Band minimum with Raman-type spin–orbit coupling, in a hexagonal lattice with plane group p31m

A spin-½ particle in the infinite plane has H = p² + 1.5 p₁σy + σz + V, where p₁ and p₂ are the components of −i∇ along ∇x and across it (on the side of ∇y), and

V = 1.5 C₁
C₁ = sin(3x − 2y) + sin(3x − y) − sin(2x − 3y) − sin(2x + y) − sin(x − 3y) − sin(x + 2y)

The coordinates are the phases bᵢ·r of the cell's reciprocal basis, so ∇² = ∂x² + ∂x∂y + ∂y², with energies in units of ħ²b₁²/2m. Reciprocal vectors G = (h, j) have integer entries, and |G|² = h² + hj + j². Bound its least energy E₁ over all Bloch vectors. Γ is the point k = 0.

Bounds are rounded outwards (lower ones down, upper ones up), and squared distances are rounded up. Percentages come from the printed numbers.

Term by term V ≥ −(1.5×6) = −9, and subdividing the cell proves V ≥ v = −6.59. First bound E₀, the least energy of p² + V, whose eigenfunction is positive and so fully symmetric.

function | t = p² | mean square
f₁ = 1 | 0 | 1
f₂ = cos x + cos y + cos(x − y) | 1 | 3/2
f₃ = cos(2x − y) + cos(x − 2y) + cos(x + y) | 3 | 3/2
f₄ = cos(3x − 2y) + cos(3x − y) + cos(2x − 3y) + cos(2x + y) + cos(x − 3y) + cos(x + 2y) | 7 | 3
f₅ = sin(3x − 2y) + sin(3x − y) − sin(2x − 3y) − sin(2x + y) − sin(x − 3y) − sin(x + 2y) | 7 | 3
f₆ = cos(4x − 2y) + cos(2x − 4y) + cos(2x + 2y) | 12 | 3/2
f₇ = cos 4x + cos 4y + cos(4x − 4y) | 16 | 3/2
f₈ = cos(5x − 4y) + cos(5x − y) + cos(4x − 5y) + cos(4x + y) + cos(x − 5y) + cos(x + 4y) | 21 | 3
f₉ = cos 5x + cos 5y + cos(5x − 5y) | 25 | 3/2
f₁₀ = cos(6x − 3y) + cos(3x − 6y) + cos(3x + 3y) | 27 | 3/2
f₁₁ = cos(6x − 4y) + cos(6x − 2y) + cos(4x − 6y) + cos(4x + 2y) + cos(2x − 6y) + cos(2x + 4y) | 28 | 3

C₁f₁ = f₅
Vf₁ = 1.5 f₅
C₁f₅ = 3 f₁ + f₂ − f₃ − f₄ − f₆ + f₇ + f₈ + f₉ − f₁₀ − (1/2) f₁₁
Vf₅ = 4.5 f₁ + 1.5 f₂ − 1.5 f₃ − 1.5 f₄ − 1.5 f₆ + 1.5 f₇ + 1.5 f₈ + 1.5 f₉ − 1.5 f₁₀ − 0.75 f₁₁

Orthogonal to f₁ and f₅, p² + V ≥ t + v ≥ 1 − 6.59 = −5.59. So E = −5.701 is a lower bound if the Schur complement of p² + V − E on f₁ and f₅ is nonnegative. Each other function lowers that by at most the product of its couplings over t + v − E, which leaves [[a, b], [b, c]], with
a = 5.701
c = 38.103 − 3.375/0.111 − 3.375/2.111 − 6.75/6.111 − 3.375/11.111 − 3.375/15.111 − 6.75/20.111 − 3.375/24.111 − 3.375/26.111 − 1.6875/27.111 ≥ 3.8
b = 4.5
As a > 0 and ac ≥ b², E₀ ≥ −5.701. From above, f₁ + u f₅ has energy (9 u + 21 u²)/(1 + 3 u²), and u = −0.19 gives E₀ ≤ −0.858. More functions give −1.143 ≤ E₀ ≤ −1.142.

Without V the least energy is min [p² − √(2.25 p² + 1)] = −145/144, so E₁ ≥ −7.60. Multiplying the minimizing spinor plane wave by that eigenfunction gives E₁ ≤ E₀ − 145/144 ≤ −2.14. Completing squares, H = (p₁ + 0.75σy)² + p₂² − 0.5625 + 1σz + V. A gauge field, even a matrix one, can't bring the kinetic energy below that of the spinor's modulus, so this diamagnetic inequality gives E₁ ≥ E₀ − 0.5625 − 1 ≥ −2.71. Or give a share s of p² to the spin terms and the rest to V, and add the two parts' least energies. These rows include the best of s = 0.1, 0.2, …, 0.9:

s | spin part ≥ | lattice part ≥ | E₁ ≥
0.2 | −2.91 | −1.49 | −4.40
0.4 | −1.59 | −2.00 | −3.59
0.6 | −1.21 | −2.70 | −3.91

V's symmetries that keep the two axes, with the spin turned to match and time reversed for each reflection, leave 1/2 of the zone, a polygon with corners M = (1/2, 0), M′ = (−1/2, 0), K = (1/3, 1/3), K′ = (−1/3, 2/3) and K′′ = (−2/3, 1/3). Keep 374 spinor waves, and use H ≥ p² − 1.5 |p| − 7.59 on the rest, with |p| ≥ |G| − max |k|, in a Schur complement at energy 0.4, to get a lower matrix. Cut the domain into cells, and let μ be the lower matrix's least eigenvalue at k, which is at most the lowest band there. For any point c, μ − |k − c|² is concave in k, so its least value at the corners bounds the whole cell. With rounded entries, eight triangles give E₁ ≥ −2.50:

corners | μ there | c | squared distance to c | least difference
(−1/12, 1/6), M′, K′′ | −2.40, −2.41, −2.40 | (−0.35, 0.15) | 0.08, 0.07, 0.08 | −2.48
(−1/12, 1/6), K′, K′′ | −2.40, −2.40, −2.40 | (−0.42, 0.42) | 0.10, 0.09, 0.09 | −2.50
(0, 0), M′, (−1/12, 1/6) | −2.40, −2.41, −2.40 | (−0.3, 0.08) | 0.08, 0.07, 0.08 | −2.48
(1/12, 1/3), K′, (−1/12, 1/6) | −2.39, −2.40, −2.40 | (−0.19, 0.42) | 0.06, 0.05, 0.05 | −2.45
(1/12, 1/3), K, K′ | −2.39, −2.40, −2.40 | (0, 0.5) | 0.03, 0.09, 0.09 | −2.49
M, (0, 0), (−1/12, 1/6) | −2.41, −2.40, −2.40 | (0.22, 0.08) | 0.07, 0.08, 0.08 | −2.48
M, (1/12, 1/3), (−1/12, 1/6) | −2.41, −2.39, −2.40 | (0.22, 0.08) | 0.07, 0.05, 0.08 | −2.48
M, K, (1/12, 1/3) | −2.41, −2.40, −2.39 | (0.32, 0.15) | 0.03, 0.04, 0.05 | −2.44

Ritz's value at M′ gives E₁ ≤ −2.40488. The slack is the distance to the best upper bound, as a share of E₀ − E₁ ≈ 1.26. Now bisect the worst cell repeatedly, each half keeping its parent's bound if that is better. Here the corner values and distances aren't rounded.

method | E₁ ≥ | slack | time
diamagnetic | −2.71 | 24% | –
sharing, s = 0.4 | −3.59 | 94% | –
three triangles | −2.67 | 21% | 0.7 s
eight triangles | −2.482 | 6.1% | 2.5 s
30 triangles | −2.420 | 1.2% | 11 s
120 triangles | −2.40547 | 0.047% | 39 s

So −2.40547 ≤ E₁ ≤ −2.40488. At Γ the band is at least −2.3980, so the minimum isn't there. The spin terms gain between 1.25 and 1.26 times what they do without V. At other couplings:

spin–orbit terms times | E₀ − E₁ | without V | a near-best k
0.5 | [1.05, 1.06] | 1.00 | (0, 0)
1 | [1.26, 1.27] | 1.01 | (−0.50, 0)
1.5 | [1.75, 1.76] | 1.46 | (0, 0)